Spin-3/2 Ising model on the fcc lattice of corners and face centres, with J₁, J₁′, h and D

The infinite fcc lattice of corners and face centres consists of the integer points (x, y, z) with no odd coordinate (type A) or two (type B), with metric R² = x² + y² + z². Each site has a doubled spin S = ±1 or ±3, and H = Σ J SᵢSⱼ + Σ D Sᵢ² − Σ h Sᵢ, counting each pair once, with couplings labelled by symmetry class.

class | R² | example | pairs per site
1 | 2 | (0,0,0) to (1,1,0), A–B | 3
1′ | 2 | (1,1,0) to (1,0,1), B–B | 3

Bound the ground-state energy per site, E₀, for (J₁, J₁′, h, D) = (3, 3, 5, 8), (4, 3, 16, 9) and (20, 19, 43, 38).

With spatial averages M = ⟨S⟩, Q = ⟨S²⟩ and C = ⟨SᵢSⱼ⟩, the energy per site is E = 3J₁C₁ + 3J₁′C₁′ − (1/4)hM_A − (3/4)hM_B + (1/4)DQ_A + (3/4)DQ_B. An inequality that holds in every state of a small cluster can be averaged over all the cluster's symmetry images. That makes it a linear constraint on these moments in any configuration, periodic or not. Below, a, b, c, … are the values on a cluster's sites, in order, and brackets give the classes of their pairs. Each step adds a constraint that the last optimum violates, and minimizes E again. The steps were picked from a wider search, with the final certificate known.

For (3, 3, 5, 8), E = −(5/4)M_A − (15/4)M_B + 2Q_A + 6Q_B + 9C₁ + 9C₁′. Term by term, E ≥ −169 at the moments (M_A, M_B, Q_A, Q_B, C₁, C₁′) = (3, 3, 1, 1, −9, −9).
On the site a (1,1,0) [type B], ⟨(a−2)²⟩ = 4 − 4M_B + Q_B ≥ 1, as the sum is odd, so L₁ = 3 − 4M_B + Q_B ≥ 0. It was −8 at the last optimum; now linear programming gives E ≥ −323/2 at (3, 1, 1, 1, −9, −9).
On (0,0,0) [type A], (a−2)² ≥ 1 gives L₂ = 3 − 4M_A + Q_A ≥ 0. It was −8; now E ≥ −159 at (1, 1, 1, 1, −9, −9).
On (0,0,0), (1,1,0) [types AB; in class 1], (a+b−1)² ≥ 1 gives L₃ = −2M_A − 2M_B + Q_A + Q_B + 2C₁ ≥ 0. It was −20; now E ≥ −131 at (−3, −3, 5, 1, −9, −9).
On the sites of L₃, (a+b+1)² ≥ 1 gives L₄ = 2M_A + 2M_B + Q_A + Q_B + 2C₁ ≥ 0. It was −24; now E ≥ −209/2 at (−1, 1, 9, 1, −5, −9).
On (1,1,0), (1,0,1) [types BB; in class 1′], (a+b−1)² ≥ 1 gives L₅ = −2M_B + Q_B + C₁′ ≥ 0. It was −10; now E ≥ −183/2 at (3, −3, 9, 3, −6, −9).
On the sites of L₅, (a+b+1)² ≥ 1 gives L₆ = 2M_B + Q_B + C₁′ ≥ 0. It was −12; now E ≥ −90 at (0, 0, 9, 9, −9, −9).
On the equilateral triangle a (0,0,0), b (1,1,0), c (1,0,1) [types ABB; ab, ac in class 1; bc in 1′], (a+b+c)² ≥ 1 gives L₇ = −1 + Q_A + 2Q_B + 4C₁ + 2C₁′ ≥ 0. It was −28; now E ≥ −123/4 at (3, 0, 9, 9, −2, −9).
On (1,1,0), (1,0,1), (0,1,1) [types BBB; all pairs in class 1′], (a+b+c)² ≥ 1 gives L₈ = −1 + 3Q_B + 6C₁′ ≥ 0. It was −28; now E ≥ −53/3 at (7/3, 7/3, 9, 9, −13/3, −13/3).
On the regular tetrahedron a (0,0,0), b (1,1,0), c (1,0,1), d (0,1,1) [types ABBB; ab, ac, ad in 1; bc, bd, cd in 1′], ⟨(a+b+c+d−1)²⟩ = 1 − 2M_A − 6M_B + Q_A + 3Q_B + 6C₁ + 6C₁′ ≥ 1, so L₉ = −2M_A − 6M_B + Q_A + 3Q_B + 6C₁ + 6C₁′ ≥ 0. It was −104/3; now E ≥ 2 at (1, −1/3, 1, 1, −1/3, −1/3).
The certificate is E − 2 = (21/16)L₇ + (7/16)L₈ + (5/8)L₉ + (1/16)(−1 + Q_A) + (3/16)(−1 + Q_B), in which no term is negative. From above, a search of periodic cells suggests S = −1 where z ≡ 0 mod 2; otherwise S = +1 (4-site cell). Per cell SᵢSⱼ sums to −4 over 12 and −4 over 12 pairs, and the moments are (−1, 1/3, 1, 1, −1/3, −1/3), so E₀ = 2.
Relative to the ordering energy (a uniformly random configuration’s energy minus this one’s), 40 − 2 = 38, the gap went 450%, 430%, 424%, 350%, 280%, 246%, 242%, 86%, 52%, 0, and dropping one constraint reopens it to 4.6% (L₇), 4.6% (L₈) or 52% (L₉).

For (4, 3, 16, 9), E = −4M_A − 12M_B + (9/4)Q_A + (27/4)Q_B + 12C₁ + 9C₁′. With L₁ to L₉, E ≥ −6 at (0, 1, 9, 1, −4, 3).
On the sites of L₃, −2a − 6b + 3b² + 2ab ≥ −3 in all 4² states, so L₁₀ = 3 − 2M_A − 6M_B + 3Q_B + 2C₁ ≥ 0. It was −8, but (−3, 3, 9, 9, −9, 5) still reaches −6.
On the sites of L₉, ⟨(2a+b+c+d)²⟩ = 4Q_A + 3Q_B + 12C₁ + 6C₁′ ≥ 1, so L₁₁ = −1 + 4Q_A + 3Q_B + 12C₁ + 6C₁′ ≥ 0. It was −16; now E ≥ −2 at (1, 1/3, 9, 11/3, −5, 7/3).
The certificate is E + 2 = (5/4)L₉ + (3/4)L₁₀ + (1/4)L₁₁. Take S = −3 at (0,0,0); S = +3 at (1,1,0); otherwise S = +1, with periods (2,0,0), (0,2,0), (0,0,2) (4-site cell). Per cell SᵢSⱼ sums to −60 over 12 and 28 over 12 pairs, and the moments are (−3, 5/3, 9, 11/3, −5, 7/3), so E₀ = −2.
Relative to the ordering energy, 45 + 2 = 47, the gap went 8.5%, 8.5%, 0, and dropping one constraint reopens it to 72% (L₉), 8.5% (L₁₀) or 8.5% (L₁₁).

For (20, 19, 43, 38), E = −(43/4)M_A − (129/4)M_B + (19/2)Q_A + (57/2)Q_B + 60C₁ + 57C₁′. With L₁ to L₁₁, E ≥ −42 at (3, −7/3, 9, 9, −3, −13/3).
On the sites of L₉, ⟨(a+b+c+d+1)²⟩ = 1 + 2M_A + 6M_B + Q_A + 3Q_B + 6C₁ + 6C₁′ ≥ 1, so L₁₂ = 2M_A + 6M_B + Q_A + 3Q_B + 6C₁ + 6C₁′ ≥ 0. It was −16; now E ≥ −13 at (3, −1, 9, 11/3, −13/3, 1).
On the regular tetrahedron a (0,0,0), b (1,1,0), c (1,0,1), d (0,1,1) [types ABBB], add these lines, whose means follow the arrows:
  5a² → 5Q_A
  3(b² + c² + d²) → 9Q_B
  8(ab + ac + ad) → 24C₁
  6(bc + bd + cd) → 18C₁′
Over 4⁴ states the least sum is 0, so L₁₃ = 5Q_A + 9Q_B + 24C₁ + 18C₁′ ≥ 0. It was −8; now E ≥ −9 at (3, −1, 9, 1, −3, 1).
The certificate is E + 9 = (107/16)L₉ + (21/16)L₁₂ + (1/2)L₁₃ + (9 − Q_A). Take S = −3 where x ≡ 0 mod 2; otherwise S = +3 (4-site cell). Per cell SᵢSⱼ sums to −36 over 12 and −36 over 12 pairs, and the moments are (−3, 1, 9, 9, −3, −3), so E₀ = −9.
Relative to the ordering energy, 190 + 9 = 199, the gap went 17%, 2.0%, 0, and dropping one constraint reopens it to 65% (L₉), 2.6% (L₁₂) or 2.0% (L₁₃).

The searches whose results were kept took 0.4 s.